Anisotropic intensity-dependent Rabi model: fifth level of a sector

A doublet (σz = ±1, σ₊ = σ₋† = |↑⟩⟨↓|) couples to an untruncated oscillator a. In units of a's quantum,
H = a†a + σz + 0.2(a√(a†a)σ₊ + √(a†a)a†σ₋) + 0.4(√(a†a)a†σ₊ + a√(a†a)σ₋).
Enclose the fifth-lowest eigenvalue E among the states that H connects to |0,↑⟩ (no quanta).

Bounds are rounded outwards (lower ones down, upper ones up). Gaps come from the printed numbers.

a√(a†a)σ₋ annihilates |0,↑⟩, and √(a†a)a†σ₋ and √(a†a)a†σ₊ alternately generate |0,↑⟩, |1,↓⟩, |2,↑⟩, |3,↓⟩, |4,↑⟩, …. In this chain d(n) = ⟨n|H|n⟩ and β(n) = ⟨n−1|H|n⟩², counting sites from 0.
|2j,↑⟩: d(2j) = 2j + 1, β(2j) = 0.16(2j)².
|2j+1,↓⟩: d(2j+1) = (2j+1) − 1 = 2j, β(2j+1) = 0.04(2j+1)².
Thus d = 1, 0, 3, 2, 5, 4, 7, 6, … and β = 0, 0.04, 0.64, 0.36, 2.56, 1, 5.76, 1.96, ….

For any weight q > 0, a link can lower the energy by at most qψ(n)² + (β/q)ψ(n−1)², by a completed square. So H ≥ diag R, with R(n) = d(n) − q(n) − β(n+1)/q(n+1) and q(0) = 0. For the tail, q(2j) = 0.625(2j) and q(2j+1) = 0.32(2j+1) give
R(2j) = 2j + 1 − 0.625(2j) − 0.125(2j+1) = 0.5j + 0.875,
R(2j+1) = 2j − 0.32(2j+1) − 0.256(2j+2) = 0.848j − 0.832.
Beyond site 14, R(n) ≥ R(16) = 4.875 ≥ x = 3.303, so there the pivots of H − x, eliminated inwards by p(n) = d(n) − x − β(n+1)/p(n+1), are at least q(n). From q(15) = 4.8, rounding down:
p(14): 11.697 − 9/4.8 → 9.822
p(13): 8.697 − 31.36/9.822 → 5.504
p(12): 9.697 − 6.76/5.504 → 8.468
p(11): 6.697 − 23.04/8.468 → 3.976
p(10): 7.697 − 4.84/3.976 → 6.479
p(9): 4.697 − 16/6.479 → 2.227
p(8): 5.697 − 3.24/2.227 → 4.242
p(7): 2.697 − 10.24/4.242 → 0.283
p(6): 3.697 − 1.96/0.283 → −3.229
p(5): 0.697 + 5.76/3.229 → 2.48
p(4): 1.697 − 1/2.48 → 1.293
p(3): −1.303 − 2.56/1.293 → −3.283
p(2): −0.303 + 0.36/3.283 → −0.194
p(1): −3.303 + 0.64/0.194 → −0.005
p(0): −2.303 + 0.04/0.005 → 5.697
With four negative pivots, Sylvester's law of inertia allows at most four levels below x, so E ≥ 3.303.

Cutting the chain after site 14 can only raise each level (Ritz). At x = 3.305, rounding up:
p(14): 11.695 → 11.695
p(13): 8.695 − 31.36/11.695 → 6.014
p(12): 9.695 − 6.76/6.014 → 8.571
p(11): 6.695 − 23.04/8.571 → 4.007
p(10): 7.695 − 4.84/4.007 → 6.488
p(9): 4.695 − 16/6.488 → 2.229
p(8): 5.695 − 3.24/2.229 → 4.242
p(7): 2.695 − 10.24/4.242 → 0.282
p(6): 3.695 − 1.96/0.282 → −3.255
p(5): 0.695 + 5.76/3.255 → 2.465
p(4): 1.695 − 1/2.465 → 1.29
p(3): −1.305 − 2.56/1.29 → −3.289
p(2): −0.305 + 0.36/3.289 → −0.195
p(1): −3.305 + 0.64/0.195 → −0.022
p(0): −2.305 + 0.04/0.022 → −0.486
Five are negative, so E < 3.305.

Likewise, with more digits and enough sites to converge, for levels 1 to 6:
level | uncoupled | lower | upper
1 | 0 | −0.2431 | −0.2430
2 | 1 | 1.0174 | 1.0175
3 | 2 | 1.1049 | 1.1050
4 | 3 | 2.2925 | 2.2926
5 | 4 | 3.3041 | 3.3042
6 | 5 | 3.4957 | 3.4958
Levels 2 and 3 stay at least 0.0874 apart.

Levels 4 to 6 have the mean spacing D ≈ 0.602. Each row is a separate certificate, whose pivots keep more digits than the worked ones.
last site kept | lower (pivots) | upper (chain cut there) | gap/D | time
4 | 0.86 (tail) | 5.72 | 8.1 | 4 ms
6 | 1.71 (tail) | 3.35 | 2.7 | 3 ms
9 | 3.301 | 3.324 | 0.038 | 3 ms
12 | 3.3036 | 3.3052 | 0.0027 | 4 ms
15 | 3.304139 | 3.304174 | 5.8e-5 | 5 ms
19 | 3.304149845 | 3.304149898 | 8.8e-8 | 5 ms
(tail): set by the least R further out.

The uncertified eigenvector's largest weights are 71.5% on |2,↑⟩, 8.1% on |7,↓⟩ and 4.6% on |8,↑⟩, with ⟨a†a⟩ ≈ 3.11 and ⟨σz⟩ ≈ 0.627.